Handy–Bessis bounds for the double well x⁶ − 0.25x⁴ − 3x²

A particle on the whole line has H = p² + V, with V = x⁶ − 0.25x⁴ − 3x² and ħ = 2m = 1. V has local minima of −2.27 at x ≈ ±1.04; a local maximum of 0 at x = 0. Bound the lowest level, E₀.

Bounds, including derived ones, are rounded outwards (lower ones down, upper ones up). Widths come from the printed numbers.

The lowest state has no node, so μₜ = ∫xᵗψ dx are the moments of a positive measure. For a test function h, (H − E)h = R with
  R = −h″ + (x⁶ − 0.25x⁴ − 3x² − E)h.
At E = E₀, ∫Rψ dx = 0. Taking h = xᵗ for even t gives
  μₜ₊₆ − 0.25μₜ₊₄ − 3μₜ₊₂ − Eμₜ − t(t − 1)μₜ₋₂ = 0
With μ₀ = 1, in terms of E, μ₂ and μ₄,
  μ₆ = E + 3μ₂ + 0.25μ₄
  μ₈ = (32 + 4E + 12μ₂ + 16Eμ₂ + 49μ₄)/16
  μ₁₀ = (32 + 196E + 1356μ₂ + 16Eμ₂ + 97μ₄ + 64Eμ₄)/64
  μ₁₂ = (1568 + 388E + 256E² + 1932μ₂ + 1552Eμ₂ + 10129μ₄ + 128Eμ₄)/256
  μ₁₄ = (3104 + 69188E + 512E² + 239052μ₂ + 3088Eμ₂ + 1024E²μ₂ + 29121μ₄ + 6336Eμ₄)/1024

Their Hankel matrix must be positive. For instance,
  μ₂μ₆ − μ₄² = Eμ₂ + 3μ₂² + 0.25μ₂μ₄ − μ₄² ≥ 0
  μ₄μ₈ − μ₆² = −E² − 6Eμ₂ + 2μ₄ − 0.25Eμ₄ − 9μ₂² − 0.75μ₂μ₄ + Eμ₂μ₄ + 3μ₄² ≥ 0
Where that fails, some h has R > 0, which the integral above forbids at E₀. At E = −0.6,
  h = x⁶ − 6x⁴ + 5x² + 18
  h″ = 30x⁴ − 72x² + 10
  R = x¹² − 6.25x¹⁰ + 3.5x⁸ + 35.35x⁶ − 53.1x⁴ + 21x² + 0.8
R is positive, with minimum 0.80 at x = 0. As h > 0 too, the local energy E + R/h exceeds E, and E₀ > −0.6 (Barta).
At E = 1.5,
  h = x⁶ − 20x⁴ + 150x² − 240
  h″ = 30x⁴ − 240x² + 300
  R = x¹² − 20.25x¹⁰ + 152x⁸ − 219x⁶ − 390x⁴ + 735x² + 60
R is positive, with minimum 60 at x = 0. Here h changes sign at x ≈ ±1.47. Kept only where h < 0, so that hR < 0, the test function is a trial state of energy below E, so E₀ < 1.5.
The table has the best bounds found as more moments are used, each with an exactly checked h. Diagonalization guides the search for E. The interval's width is relative to the first excitation energy, E₁ − E₀ ≈ 1.77.

moments up to | largest parity block | E₀ | width | seconds
x⁶ | 2 | ≥ −2.28 | — | 0.03
x⁸ | 3 | ≥ −2.28 | — | 0.03
x¹⁰ | 3 | ≥ −1.84 | — | 0.04
x¹² | 4 | [−0.46, 1.04] | 0.85 | 0.05
x¹⁴ | 4 | [−0.46, 0.06] | 0.29 | 0.04
x¹⁶ | 5 | [−0.38, 0.03] | 0.23 | 0.05
x²⁰ | 6 | [−0.162, −0.112] | 0.028 | 0.06
x²⁴ | 7 | [−0.1349, −0.121] | 0.0079 | 0.07
x²⁸ | 8 | [−0.1347, −0.1323] | 0.0014 | 0.09
x³² | 9 | [−0.13315, −0.13291] | 1.4×10⁻⁴ | 0.1
x⁴⁰ | 11 | [−0.133045, −0.1330362] | 5.0×10⁻⁶ | 0.1

Any positive factor may multiply both the measure and the test function, which changes the recursion. With moments up to x²⁰, and factors scaled to the diagonalized state's size:

factor | E₀ | width
exp(−0.2x²) | [−0.153, −0.098] | 0.031
exp(−0.5x²) | [−0.139, −0.104] | 0.020
exp(−x²) | [−0.153, −0.1292] | 0.013
exp(−0.1x⁴) | [−0.1344, −0.1282] | 0.0035
exp(−0.2x⁴) | [−0.133044, −0.13298] | 3.6×10⁻⁵
exp(−0.6x⁴) | ≤ −0.104 | —

With the factor exp(−0.2x⁴),
  R = −h″ + 1.6x³h′ + (0.36x⁶ − 0.25x⁴ − 0.6x² − E)h
  0.36μₜ₊₆ − 0.25μₜ₊₄ + 0.2(8t − 3)μₜ₊₂ − Eμₜ − t(t − 1)μₜ₋₂ = 0
At E = −0.17,
  h = x⁶ − 12x⁴ + 16x² + 194
  h′ = 6x⁵ − 48x³ + 32x
  h″ = 30x⁴ − 144x² + 32
  R = 0.36x¹² − 4.57x¹⁰ + 17.76x⁸ − 3.59x⁶ − 38.94x⁴ + 30.32x² + 0.98
R is positive, with minimum 0.98 at x = 0. Also h > 0, so E₀ > −0.17.
At E = −0.11,
  h = x⁴ − 1.1x² − 19
  h′ = 4x³ − 2.2x
  h″ = 12x² − 2.2
  R = 0.36x¹⁰ − 0.646x⁸ − 0.765x⁶ + 2x⁴ − 0.721x² + 0.11
R is positive, with minimum 0.039 at x ≈ ±0.459. Here h changes sign at x ≈ ±2.22, so E₀ < −0.11.

moments up to | E₀ with this factor | width | seconds
x⁶ | ≥ −0.50 | — | 0.02
x⁸ | [−0.46, 0.29] | 0.42 | 0.03
x¹⁰ | [−0.46, −0.117] | 0.19 | 0.04
x¹² | [−0.160, −0.117] | 0.024 | 0.05
x¹⁴ | [−0.1340, −0.120] | 0.0079 | 0.05
x¹⁶ | [−0.1340, −0.1323] | 9.6×10⁻⁴ | 0.05
x²⁰ | [−0.133044, −0.13298] | 3.6×10⁻⁵ | 0.06
x²⁴ | [−0.1330389, −0.13303773] | 6.6×10⁻⁷ | 0.07
x²⁸ | [−0.13303818, −0.13303805] | 7.3×10⁻⁸ | 0.08

E₀ is concave in the coefficient of x⁶ in V, with slope ⟨x⁶⟩. The same method gives E₀ ≥ −0.158966 at 0.97 and E₀ ≥ −0.1081893 at 1.03. The chords to E₀ ≤ −0.13303805 at 1 put ⟨x⁶⟩ in [0.828, 0.865], and diagonalization gives 0.846.

Perturbation theory about the oscillator 4x², whose lowest state is exp(−x²), multiplies that state by 1 + h₁ + h₂ + …, with
  h₁ = (75x² − 6x⁴ − 4x⁶)/96
  h₂ = (298125x² + 348750x⁴ − 87600x⁶ − 32880x⁸ + 6144x¹⁰ + 1280x¹²)/1474560
Its partial sums, of the terms as rounded, compare with the best bounds on E₀ as follows.

order | energy term | sum | (sum − nearer bound)/(E₁ − E₀)
0 and 1 | 0.4375 | 0.4375 | 0.32
2 | −6625/16384 ≈ −0.4044 | 0.0331 | 0.094
3 | ≈ −0.0850 | −0.0519 | 0.046
4 | ≈ −0.4396 | −0.4915 | −0.20
5 | ≈ 4.5030 | 4.0115 | 2.3
6 | ≈ −69.3899 | −65.3784 | −37

Let E* be the lowest level for odd states. With test functions x exp(−0.2x⁴) h,
  R = −h″ + (1.6x³ − 2x⁻¹)h′ + (0.36x⁶ − 0.25x⁴ + x² − E)h
  0.36μₜ₊₆ − 0.25μₜ₊₄ + 0.2(8t + 5)μₜ₊₂ − Eμₜ − t(t + 1)μₜ₋₂ = 0
  μ₆ = (100E − 100μ₂ + 25μ₄)/36
  μ₈ = (21600 + 2500E − 2500μ₂ + 3600Eμ₂ − 14495μ₄)/1296
  μ₁₀ = (540000 − 2601500E + 5193500μ₂ + 90000Eμ₂ − 1028375μ₄ + 129600Eμ₄)/46656
At E = 1.6,
  h = x⁸ − 8x⁶ + 29x⁴ − 143x² + 534
  h′ = 8x⁷ − 48x⁵ + 116x³ − 286x
  h″ = 56x⁶ − 240x⁴ + 348x² − 286
  R = 0.36x¹⁴ − 3.13x¹² + 26.24x¹⁰ − 145.13x⁸ + 383.39x⁶ − 444.5x⁴ + 182.8x² + 3.6
R is positive, with minimum 1.7 at x ≈ ±1.09. Also h > 0, so E* > 1.6.
At E = 1.7,
  h = x⁶ − 10x⁴ + 120x² − 516
  h′ = 6x⁵ − 40x³ + 240x
  h″ = 30x⁴ − 120x² + 240
  R = 0.36x¹² − 3.85x¹⁰ + 56.3x⁸ − 291.46x⁶ + 608x⁴ − 520x² + 157.2
R is positive, with minimum 3.0 at x ≈ ±0.891. Here h changes sign at x ≈ ±2.33, so E* < 1.7.
Moments up to x²⁸ put E* in [1.637547, 1.6375640], and E* − E₀ in [1.7705850, 1.7706022].